A donor with three different masses

The masses along x, y and z are 1, 1.25 and 5/3. In effective atomic units H = ½p_x² + 0.4p_y² + 0.3p_z² − 1/r. Enclose E, the lowest level with odd parity under x → −x, odd parity under y → −y and even parity under z → −z, in the 3D continuum.

Bounds are rounded outwards (lower ones down, upper ones up), and each ε up to which W ≥ 0 is proved is rounded down. Gaps and percentages come from the printed numbers.

Lowering every inverse mass to 0.6 leaves a Coulomb level with n = 3, so E ≥ −1/(2·0.6·3²) ≥ −0.09260. The kinetic energy contains 0.3(p_x² + p_y² + p_z²), 0.1(p_x² + p_y²) and 0.1p_x². Each can take part of the charge, as a Coulomb problem in 3, 2 and 1 dimensions with n ≥ 3, 5/2 and 1. Shares in the ratio 5.4 : 1.25 : 0.2 give E ≥ −1/13.7 ≥ −0.07300. From above, the trial function r² e^(−λr) with nℓ, abs(m) = 3d, 2 has ⟨H⟩ = (3/7)λ² − (1/3)λ, and λ = 0.39 gives E ≤ −0.06481.

To prove E ≥ ε, show that H − ε has no negative eigenvalue. For a share t of the kinetic energy, write H − ε = [t(p² + λ²)/2 − 1/r] + W. The bracket is diagonal in the Sturmians, which are Coulomb functions with the common exponent λ and ⟨1/r⟩ = 1. Its entries are tλn − 1, with n = radial nodes + ℓ + 1, so only the first few are negative. W is a sum of squares ‖Xψ‖². Projecting each Xψ on a few Sturmians can only lower it, and leaves a finite matrix (Bazley–Fox).

Take t = 0.6, λ = 0.47 and ε = −0.06628, so that W = 0.2p_x² + 0.1p_y² + 0.00001. Drop the last term, which is positive. Let c₁ to c₅ be ψ's coefficients on (nℓ, abs(m)) = (3d, 2), (4d, 2), (5d, 2), (5g, 4), (5g, 2). The bracket is nonnegative on all others, and on these it gives
  −0.154c₁² + 0.128c₂² + 0.41c₃² + 0.41c₄² + 0.41c₅².
Projected on n ≤ 4, the term in p_x² adds
  0.1128(c₁ + (√6/12)c₂ − (√21/42)c₃ − (5/8)c₄ + (5√7/56)c₅)²
  + 0.07050(c₂ + (√14/7)c₃ + (√6/12)c₄ − (√42/84)c₅)²
  + 0.04700(c₃)²
  + 0.04700(c₄)²
  + 0.04700(c₅)².
The term in p_y² adds
  0.05640(c₁ + (√6/12)c₂ − (√21/42)c₃ + (5/8)c₄ + (5√7/56)c₅)²
  + 0.03525(c₂ + (√14/7)c₃ − (√6/12)c₄ − (√42/84)c₅)²
  + 0.02350(c₃)²
  + 0.02350(c₄)²
  + 0.02350(c₅)².
The sum has the diagonal 0.0152, 0.241, 0.513, 0.551, 0.491. Eliminating c₅ down to c₁ gives the pivots 0.491, 0.551, 0.512, 0.235, 0.0036. With no negative pivots, E ≥ −0.06628.

Now every square is projected on n ≤ N + 1 and ℓ ≤ max ℓ + 1. The upper bound is Rayleigh–Ritz's on n ≤ N, with its own λ, and both are checked in interval arithmetic.
N | max ℓ | functions | λ | t | lower | upper | gap/binding | seconds, given λ
3 | 2 | 1 | 0.5 | 0.52 | −0.06588 | −0.06476 | 0.017 | 0.05
4 | 3 | 2 | 0.45 | 0.59 | −0.06570 | −0.06481 | 0.014 | 0.04
5 | 4 | 5 | 0.55 | 0.43 | −0.065399 | −0.065357 | 6.4e-4 | 0.04
7 | 6 | 14 | 0.55 | 0.43 | −0.0653779 | −0.0653722 | 8.7e-5 | 0.06
9 | 8 | 30 | 0.55 | 0.43 | −0.06537470 | −0.06537368 | 1.6e-5 | 0.07
12 | 11 | 70 | 0.8 | 0.2 | −0.065373831 | −0.065373731 | 1.5e-6 | 0.08
16 | 12 | 154 | 0.8 | 0.2 | −0.0653737425 | −0.0653737380 | 6.9e-8 | 0.1
The binding energy obeys 0.0653737380 ≤ −E ≤ 0.0653737425, and relative gaps use its lower end. The earlier lower bounds fall short of the best upper one by 42% (heaviest mass), 12% (split charge) and 1.4% (the worked projection).

At N = 9 and ε = −0.06537470, W = 0.285p_x² + 0.185p_y² + 0.085p_z² + 0.0003372. Without the term in p_x², the bound is −0.093; without p_y², the bound is −0.084; without p_z², the bound is −0.0680.

Keeping only the lowest angular momenta, at N = 9 and the same λ, with t searched afresh:
max ℓ | its weight in ψ at N = 16 (uncertified) | lower | upper
2 | 0.99087 | −0.06574 | −0.06481
4 | 0.00905 | −0.0653775 | −0.0653663
6 | 7.2e-5 | −0.06537472 | −0.06537361

At N = 9 and λ = 0.55, a small t leaves more Sturmians with tλn < 1, and a large t makes W ≥ 0 fail sooner:
t | 1/(tλ) | W ≥ 0 is proved up to ε = | lower
0.04 | 45.5 | −0.00605 | none found
0.1 | 18.2 | −0.01513 | none found
0.2 | 9.09 | −0.03025 | −0.0653761
0.43 | 4.23 | −0.06504 | −0.06537470
0.51 | 3.57 | −0.07714 | −0.0772

The best Ritz function's moments (uncertified), with the first trial's in brackets, are ⟨1/r⟩ ≈ 0.131 (0.130), ⟨x²⟩ ≈ 43.3 (39.4), ⟨y²⟩ ≈ 37.5 (39.4), ⟨z²⟩ ≈ 10.4 (13.1), ⟨p_x²⟩ ≈ 0.0597 (0.0652), ⟨p_y²⟩ ≈ 0.0684 (0.0652) and ⟨p_z²⟩ ≈ 0.0271 (0.0217).

Other levels, bounded the same way:
sector | level | lower | upper | level − E ≥ | ≤
even in x, even in y, even in z | 1 | −0.634746 | −0.634688 | −0.569373 | −0.569314
even in x, even in y, odd in z | 1 | −0.176213 | −0.176195 | −0.110840 | −0.110821
even in x, odd in y, even in z | 1 | −0.157549 | −0.157539 | −0.092176 | −0.092165

Varying the mass along z:
mass along z | binding at least | at most
0.5 | 0.054346 | 0.054348
7/6 | 0.062357 | 0.062359
5/3 | 0.065373 | 0.065374
7/3 | 0.068003 | 0.068006